Band bottom of a hexagonal array of quantum dots with plane group p6

A particle in the infinite continuum has H = −∇²/(4π²) + V. The cell is spanned by two unit vectors 120° apart. With centres in fractional coordinates, V = −12 in discs of radius 0.09 centred at (0.15, 2/3), (1/3, 29/60), (29/60, 0.15), (31/60, 0.85), (2/3, 31/60) and (0.85, 1/3); and V = 0 elsewhere. Bound its least energy E₀.

Bounds are rounded outwards (lower ones down, upper ones up), and each term in a sum's upper bound is rounded up. Percentage widths come from the printed numbers.

The discs fill f = 6×π×0.09²/(√3/2) ≈ 0.1763 of the cell. So ⟨V⟩ ≈ −2.116, its variance is σ² ≈ 20.91, and −12 ≤ E₀ ≤ −2.11. Wave vectors are listed in the reciprocal basis, so exp(2πi G·r) is periodic for integers G = (h, j), and |G|² = (4/3)[h² + hj + j²]. The ground state is periodic, and every wave but the constant has kinetic energy t = |G|² ≥ 4/3. Temple's bound fails, since 4/3 − 12 doesn't exceed ⟨V⟩. Capping all those t at 4/3 lowers H to 4/3 + V minus 4/3 times the projector on the constant. So E is a lower bound if 4/3 + V − E is positive, with harmonic mean at least 4/3. At E = −10.93 that mean is 1/(0.1763/(4/3 − 1.07) + 0.8237/(4/3 + 10.93)) ≈ 1.357.

The Fourier coefficients are V(G) = V f F S, where F = 2J₁(x)/x at x = 2π|G| × radius, and S is the mean of exp(−2πi G·r) over the centres. Let w sum |V(G)|² over a set of equivalent G, so that by Parseval the w total σ². Off the constant, H ≥ t − 12, so by the Schur complement any E below −32/3 with Σ w/(t − 12 − E) ≤ ⟨V⟩ − E is a lower bound. Try E = −10.98, with F and w calculated from unrounded values:

G | count | t | x | F | S | w | w/(t − 1.02) ≤
(1, 0) | 6 | 4/3 | 0.65 | 0.948 | −0.302 | 2.2031 | 7.032
(1, 1) | 6 | 4 | 1.13 | 0.848 | 0.048 | 0.04475 | 0.016
(2, 0) | 6 | 16/3 | 1.31 | 0.801 | 0.056 | 0.0548 | 0.013
(1, 2) | 6 | 28/3 | 1.73 | 0.671 | −0.365 | 1.611 | 0.194
(2, 1) | 6 | 28/3 | 1.73 | 0.671 | 0.770 | 7.153 | 0.861
(3, 0) | 6 | 12 | 1.96 | 0.591 | −0.301 | 0.849 | 0.078
(2, 2) | 6 | 16 | 2.26 | 0.483 | −0.481 | 1.450 | 0.097
(1, 3) | 6 | 52/3 | 2.35 | 0.450 | 0.570 | 1.765 | 0.109
(3, 1) | 6 | 52/3 | 2.35 | 0.450 | −0.353 | 0.679 | 0.042

The remaining 5.10, or 24% of σ², has t ≥ 64/3 and adds at most 0.252. The total, 8.694, is under ⟨V⟩ − E ≥ 8.864, so E₀ ≥ −10.98, which is worse than −10.93.

In real space, cut out a disc of radius 0.158 around each dot, with a free (Neumann) wall, which can only lower the energy. These don't overlap, and H ≥ 0 between them. At E = −5.85 the radial solution J₀(qr) has q ≈ 15.58, no node, and u′/u ≈ −14.94 at r = 0.09. The outer solution, with decay rate 15.20 and no slope at the wall, has the lower value −14.99 there. Joined, they make a positive u with Hu ≥ Eu, so E₀ ≥ −5.85, which is better than −10.93.

Now keep all waves below t = Λ, and write [g] for a function's matrix in them. Schur's bound subtracts ([V²] − [V]²)/(Λ − 12 − E) from [V]. Capping the kinetic energy at Λ replaces [V] by [1/(Λ + V − E)]⁻¹ − Λ + E, since a positive g is at least [1/g]⁻¹. Either way, E is a lower bound if t plus that matrix has no eigenvalue below E.

waves | Λ | Ritz (upper) | Schur | capped | width/(⟨V⟩ − E₀) | time
1 | 4/3 | −2.11 | −12.66 | −10.93 | 276% | 5 ms
7 | 4 | −2.84 | −11.31 | −9.20 | 199% | 5 ms
19 | 28/3 | −2.88 | −8.59 | −6.72 | 120% | 6 ms
73 | 28 | −5.16 | −5.72 | −5.56 | 13% | 15 ms
199 | 76 | −5.279 | −5.383 | −5.374 | 3.0% | 64 ms
595 | 676/3 | −5.311 | −5.330 | −5.329 | 0.56% | 0.6 s

So −5.329 ≤ E₀ ≤ −5.311. The table's percentages take ⟨V⟩ − E₀ as 3.195. From 73 waves on, the width falls about as Λ^−1.5. The Ritz state has kinetic energy 2.8, and 67% of its weight in the discs, which fill 18%.

Second-order perturbation theory has Σw/t ≈ 1.652 + 0.011 + 0.010 + 0.173 + 0.766 + 0.071 + 0.091 + 0.102 + 0.039, plus at most 0.240. Its energy, in [−5.28, −5.03], is provably too high.

At other strengths:

V scaled by | ⟨V⟩ | capped, one wave | E₀ from 199 waves
−1 | 2.12 | 0.21 | [0.681, 0.689]
0.25 | −0.53 | −2.02 | [−0.734, −0.729]
1 | −2.12 | −10.93 | [−5.374, −5.279]
4 | −8.46 | −46.91 | [−37.17, −36.48]